Temple and Lehmann bounds for the Morse potential in the p wave

In the continuum in three dimensions, H = −∇² + V(r) (ħ = 1, mass ½), with V(r) = 300(12e^(−2r) − 2e^(−r)). Bound the lowest level E with ℓ = 1, using N-term polynomials in r times r² e^(−0.5r) or in r² times r² e^(−0.09r²) as reduced radial functions. Errors are relative to the binding energy.

Bounds are rounded outwards (lower ones down, upper ones up), and Temple's parameter ρ is rounded down. Errors and the gap come from the printed numbers.

Temple's bound, E ≥ ⟨H⟩ − σ²/(ρ − ⟨H⟩) with σ² = ⟨H²⟩ − ⟨H⟩², follows from (H − E)(H − ρ) ≥ 0. It needs a ρ above ⟨H⟩ and no higher than the rest of this sector's spectrum. A validated node count allows ρ = −12. For reference, node counting gives −19.96 < E < −19.95. The tables give the N-term Ritz upper bound, that state's variance and Temple bound, and Lehmann's lower bound. Brackets give errors from the middle of the node count's interval.

For u = r² e^(−0.5r), Hu/u = 2/r − 0.25 − 600e^(−r) + 3600e^(−2r). ⟨1/r⟩ = 1/4 = 0.25, ⟨e^(−r)⟩ = 1/32 = 0.03125 and ⟨e^(−2r)⟩ = 1/243 ≈ 0.004115226, so ⟨H⟩ ≈ −3.68519. The square is 4/r² − 1/r + 0.0625 − 2400e^(−r)/r + 300e^(−r) + 14400e^(−2r)/r + 358200e^(−2r) − 4320000e^(−3r) + 12960000e^(−4r), so ⟨H²⟩ ≈ 0.3 − 0.3 + 0.1 − 37.5 + 9.4 + 44.4 + 1474.1 − 4218.8 + 4147.2 ≈ 1419 and σ² ≈ 1405. As ⟨H⟩ isn't below ρ, there is no lower bound yet.
With u normalized and ru added, the matrices of 1, H and H² are S ≈ [[1, 5], [5, 30]], H ≈ [[−3.68519, −21.4336], [−21.4336, −87.7423]] and G ≈ [[1418.99, 1327.52], [1327.52, 1949.46]]. From the unrounded entries, Ritz's equation is λ² − 3.20772λ − 27.2109 ≈ 0.
N | Ritz | its σ² | its Temple bound | Lehmann
1 | −3.6 (82%) | 1410 | none | none
2 | −3.8 (81%) | 821 | none | none
3 | −6.6 (67%) | 250 | none | none
4 | −9.6 (52%) | 174 | none | none
6 | −12.884 (35%) | 891.6 | −1022 (5020%) | −818 (4000%)
8 | −13.157 (34%) | 743.0 | −656 (3190%) | −264 (1220%)
At N = 8 (80 ms), the Ritz state's innermost 1% of probability carries 91% of σ², and its outermost 1% carries under 1%.

For u = r² e^(−0.09r²), Hu/u = 0.9 − 0.0324r² − 600e^(−r) + 3600e^(−2r). ⟨r²⟩ = 125/9 ≈ 13.88889, ⟨e^(−r)⟩ ≈ 0.05109554 and ⟨e^(−2r)⟩ ≈ 0.006125402, so ⟨H⟩ ≈ −8.15588. The square is 0.81 − 0.05832r² + 0.00104976r⁴ − 1080e^(−r) + 38.88r²e^(−r) + 366480e^(−2r) − 233.28r²e^(−2r) − 4320000e^(−3r) + 12960000e^(−4r), so ⟨H²⟩ ≈ 0.8 − 0.8 + 0.3 − 55.2 + 13.9 + 2244.8 − 5.4 − 5406.4 + 4664.1 ≈ 1456.1 and σ² ≈ 1390. As ⟨H⟩ isn't below ρ, there is no lower bound yet.
Adding r²u gives S ≈ [[1, 13.8889], [13.8889, 270.062]], H ≈ [[−8.15588, −126.671], [−126.671, −1698.1]] and G ≈ [[1456.08, 2846.92], [2846.92, 21194.5]]. From the unrounded entries, Ritz's equation is λ² + 4.95136λ − 28.4610 ≈ 0.
N | Ritz | its σ² | its Temple bound | Lehmann
1 | −8.1 (59%) | 1390 | none | none
2 | −8.3 (58%) | 898 | none | none
3 | −11.0 (45%) | 265 | none | none
4 | −13.591515 (32%) | 98.3683087 | −75.4 (278%) | −56.0 (181%)
6 | −16.74 (16%) | 145.8 | −47.5 (138%) | −35.4 (77%)
8 | −17.558 (12%) | 333.1 | −77.5 (288%) | −32.0 (60%)
At N = 8 (2.6 s), the Ritz state's innermost 1% of probability carries 91% of σ², and its outermost 1% carries 1%.

With ρ = −12, the tables give at best −32.0 ≤ E ≤ −17.558, a gap of 72%.